Local-energy lower bounds in the S sector of charges −1, −1, +3 with masses 4, 1, 12

Particles 1, 2 and 3 have charges −1, −1, +3 and masses 4, 1, 12, and move in continuous space. With ħ = 1,
H = p₁²/8 + p₂²/2 + p₃²/24 − 3/r₁ − 3/r₂ + 1/r₁₂,
where r₁ and r₂ are measured from particle 3 and p₃ = −p₁ − p₂.
The S sector has L = 0 and even parity. Its continuum starts at E∞ = −13.5, the 1s energy of the pair (1, 3), whose reduced mass is 3. Bound the bottom E₁ of its spectrum from below without knowing any higher level, with gaps relative to the binding energy B = E∞ − E₁.

Bounds and the final range are rounded outwards (lower ends down, upper ends up). Gaps come from the printed numbers.

Barta's inequality. Take φ = exp(−S), which needn't be normalizable. Writing ψ = φf gives ⟨H⟩ = ∫ |φ|² Σᵢ|∇ᵢf|²/(2mᵢ) + ⟨Hφ/φ⟩, so E₁ is at least the infimum of the local energy Hφ/φ = V + Σᵢ(ΔᵢS − |∇ᵢS|²)/(2mᵢ). The poles of the potential V cancel if S's slope in each distance is exactly that pair's reduced mass times its attraction, here 3 × 3, (12/13) × 3 and −0.8 × 1. That gives S₀ = 9r₁ + (36/13)r₂ − 0.8r₁₂ and, with θᵢ the angle at particle i,
Hφ/φ = −2347/130 + 1.8 cos θ₁ + (144/65) cos θ₂ − (27/13) cos θ₃.
This is least on a straight line, since a stationary triangle would need all three cosines' coefficients to share a strict sign. With particle 1, 2 or 3 in the middle it is −2563/130, −2671/130 or −311/26, so E₁ ≥ −2671/130. Dropping the repulsion and p₃² gives −22.5, which is worse. From above, 140 Hylleraas terms give E₁ ≤ −15.4804, which sets the scale B ≈ 1.980.

Cubic corrections. Take S = S₀ + P/(ℓ² + r₁² + r₂²) with ℓ = 0.7, where the cubic P leaves those slopes unchanged wherever two particles meet. Hφ/φ is concave in P, so the best P solves a convex problem. Its terms were dropped one at a time, always the one least missed on a sample of triangles. The table admits them in the reverse order, and gives the best bound so far:
term added | E₁ ≥ | gap/B
r₁₂² | −2671/130 | 2.6
r₁³ | −20.42 | 2.5
r₂³ | −18.14 | 1.3
r₂(r₁² − r₁₂²) | −17.24 | 0.89
r₁(r₂² − r₁₂²) | −17.09 | 0.81
r₁₂³ | −17.04 | 0.79
[r₁r₂(r₁ + r₂ − r₁₂) + r₁₂(r₁² + r₂²)/2] | −16.6 | 0.57
r₁² | −16.57 | 0.55
r₂² | −16.55 | 0.54
r₁₂(r₁² − r₂²) | −16.54 | 0.54
With all the terms, ℓ = 0.1 gives −17.01, ℓ = 0.3 gives −16.62 and ℓ = 2 gives −17.05.

Certificates. Clearing denominators turns Hφ/φ − E into a polynomial of degree 11, and its Bernstein coefficients are checked to be nonnegative on boxes of size and shape that cover all triangles, however large. With P's coefficients rounded, which can cost a little,
P = 0.68r₁₂² − 1.9r₁³ − 1.5r₂³ proves E₁ ≥ −18.19;
P = 0.55r₁₂² − 1.3r₁³ − 0.69r₂³ − 0.53r₂(r₁² − r₁₂²) proves E₁ ≥ −17.27;
P = 0.557r₁₂² − 2.16r₁³ − 1.27r₂³ − 0.724r₁₂³ − 0.745r₁(r₂² − r₁₂²) − 1.23r₂(r₁² − r₁₂²) + 1.25[r₁r₂(r₁ + r₂ − r₁₂) + r₁₂(r₁² + r₂²)/2] proves E₁ ≥ −16.62. On a few triangles, the local energy of S₀ compares as follows with that for the last P, whose three parts use the unrounded slopes:
r₁, r₂, r₁₂ | Hφ/φ for S₀ | S's three slopes | V | terms linear in S | quadratic term | Hφ/φ
0.2, 0.4, 0.6 | −12.0 | 8.74, 2.51, 0.186 | −20.8333 | 20.6951 | −15.2293 | −15.3675
0.2, 1, 1.2 | −12.0 | 8.94, 1.64, 0.454 | −17.17 | 16.48 | −15.45 | −16.14
0.4, 0.2, 0.2 | −20.5 | 7.81, 2.75, −0.251 | −17.5 | 20.0 | −16.3 | −13.8
0.4, 2, 2 | −15.9 | 8.96, 1.37, 0.527 | −8.5 | 8.3 | −15.5 | −15.7
0.6, 0.8, 1 | −15.2 | 7.80, 2.19, 0.428 | −7.750 | 6.545 | −14.084 | −15.289
0.8, 1, 0.2 | −19.7 | 7.95, 2.23, −0.382 | −1.8 | 3.6 | −14.7 | −12.9
1, 0.4, 0.8 | −18.4 | 6.66, 3.12, 0.234 | −9.250 | 10.845 | −13.967 | −12.372
1.2, 1.6, 2 | −15.2 | 7.58, 2.24, 0.333 | −3.9 | 3.0 | −13.3 | −14.2

What holds the cubic bound down at ℓ = 0.7. The dual optimum (uncertified) is a distribution over the triangles where Hφ/φ is least. Each row merges nearby triangles and shows the heaviest:
weight | r₁, r₂, r₁₂
54% | 0.239, 0.610, 0.739
26% | 0.021, 0.412, 0.391 (flat)
11% | infinitely large, as 1.00 : 0.67 : 0.33 (flat)
9% | 0.231, ≈ 0, 0.231 (flat)
< 1% | all others

Higher degrees. Take S = S₀ + P/(ℓ² + r₁² + r₂²)ⁿ, with P of degree 2n + 1 and ℓ from a coarse scan:
n | coefficients | ℓ | E₁ ≥ | gap/B | seconds
1 | 10 | 0.7 | −16.54 | 0.54 | 1
2 | 40 | 0.3 | −15.583 | 0.052 | 8
3 | 98 | 0.3 | −15.4979 | 0.0088 | 30
So −15.4979 ≤ E₁ ≤ −15.4804. The binding energy lies between 1.9804 and 1.9979.